Two-sided bounds on the π ionization energies of 3-fluorothiophene

3-Fluorothiophene, C₄H₃FS, is the planar ring S–CH–C(F)–CH–CH, numbered 1 to 5 in that order, with F6 on C3. The ring atoms lie on a circle in the yz plane, with z pointing from its centre to S1 and numbers increasing from +z towards +y, and outside bonds are radial. It has S1–C2 = 1.72, C2–C3 = 1.38, C3–C4 = 1.42, C4–C5 = 1.38, C5–S1 = 1.72, C3–F6 = 1.34 and C–H = 1.09 Å. Ĥ is the Coulomb Hamiltonian of 8 π electrons (44 more are frozen) in 6 orbitals: π₁² π₂² π₃² π₄² of Hartree–Fock (RHF) in cc-pVDZ, and the 2 virtual π combinations closest to the STO-3G space. Its rounded integrals define a finite-basis problem, not the continuum one. Energies are in eV, with totals counted from E(RHF) = −650.160 Eh. The Fock levels are π₁ −18.91 (84% on F6), π₂ −14.38 (33% on S1), π₃ −9.53 (42% on S1), π₄ −9.16 (35% on C2), π₅ 5.51 (33% on C5) and π₆ 9.28 (37% on C3). Percentages are uncertified weights of orbitals on atoms and, below, of vectors in excitations i → a of the RHF determinant (only the largest are listed).

ψ is the lowest of 105 ¹A′ states (in Cs). Bound the vertical ionization energies I₁ ≤ I₂ ≤ …, counted within each symmetry, to ²A″ states of C₄H₃FS⁺ in the same orbitals, with trial spaces of up to n + 1 holes and n particles (1h, 2h1p, …) and sharp floors under higher levels. Bounds are rounded outwards. Widths are taken from the printed bounds; other table entries, intermediate steps and diagnostics use unrounded values.

As exceptions, the intervals for I + ε and comparisons between bounds come from the printed numbers. In the tables, the Ritz value θ₁ is an upper bound, and so is rounded up.

A converged Temple bound fixes ψ's energy at −1.2723. Counted from there, Ritz values θ_j are upper bounds on I_j. Let W be the Gram matrix of their residuals, with W₁₁ = σ₁². Let β_m be level m + 1, rounded down after an untimed diagonalization and proved by a Cholesky factorization, so that I_(m+1) ≥ β_m. If θ_m < β_m, the eigenvalues of the m×m matrix θ_j δ_jk − W_jk/√((β_m − θ_j)(β_m − θ_k)) are lower bounds on I₁ to I_m (Lehmann; Temple for m = 1).

²A″ has 210 states, beginning with 75% π₄ hole, 74% π₃ hole, 67% π₂ hole and 36% π₄² → π₅, and β₁ = 9.34, β₂ = 12.96 and β₃ = 15.49. The bare π₄ hole has θ = 9.159 + 1.272, and 34% of its variance is from 2h1p terms; its largest part is 11% π₂ π₃ → π₅. At 3h2p, θ₁ = 9.152, θ₂ = 9.387, W₁₁ = 1.532, W₂₂ = 1.557 and |W₁₂| = 0.2681. Temple gives I₁ ≥ 9.152 − 1.532/(9.34 − 9.152) ≈ 1.00. For m = 2 the diagonal is 9.152 − 1.532/3.808 = 8.75 and 9.387 − 1.557/3.573 = 8.95, and the coupling 0.2681/√(3.808×3.573) = 0.0727, so I₁ ≥ 8.72 and I₂ ≥ 8.97.
space | size | ms | θ₁ | σ₁ | I₁ ≥ (m = 1) | I₁ ≥ (m = 2) | I₁ ≥ (m = 3) | I₂ without β₁ | I₃ without β₂
1h | 4 | 0.8 | 10.44 | 4.79 | – | −1.98 | – | [1.72, 10.81] | ≤ 15.66
2h1p | 36 | 0.9 | 9.85 | 3.93 | – | 2.90 | 1.56 | [6.84, 10.22] | [7.22, 13.96]
3h2p | 120 | 2 | 9.16 | 1.24 | 1.00 | 8.72 | 8.89 | [9.13, 9.39] | [12.00, 13.05]
4h3p | 190 | 4 | 9.121 | 0.705 | 6.855 | 8.972 | 9.032 | [9.286, 9.350] | [12.68, 12.99]
At 3h2p, m = 3 is 30 times as tight as Temple.

The best bounds, including those from β, compare with Koopmans' theorem (ε is the Fock level, as rounded) as follows, for the distinct tabulated levels enclosed to within 2 eV:
state | largest part | I | width/I | Koopmans' −ε | I + ε
1 ²A″ | 75% π₄ hole | [9.032, 9.121] | 0.98% | 9.16 | [−0.128, −0.039]
2 ²A″ | 74% π₃ hole | [9.34, 9.350] | 0.11% | 9.53 | [−0.190, −0.180]
3 ²A″ | 67% π₂ hole | [12.96, 12.99] | 0.23% | 14.38 | [−1.42, −1.39]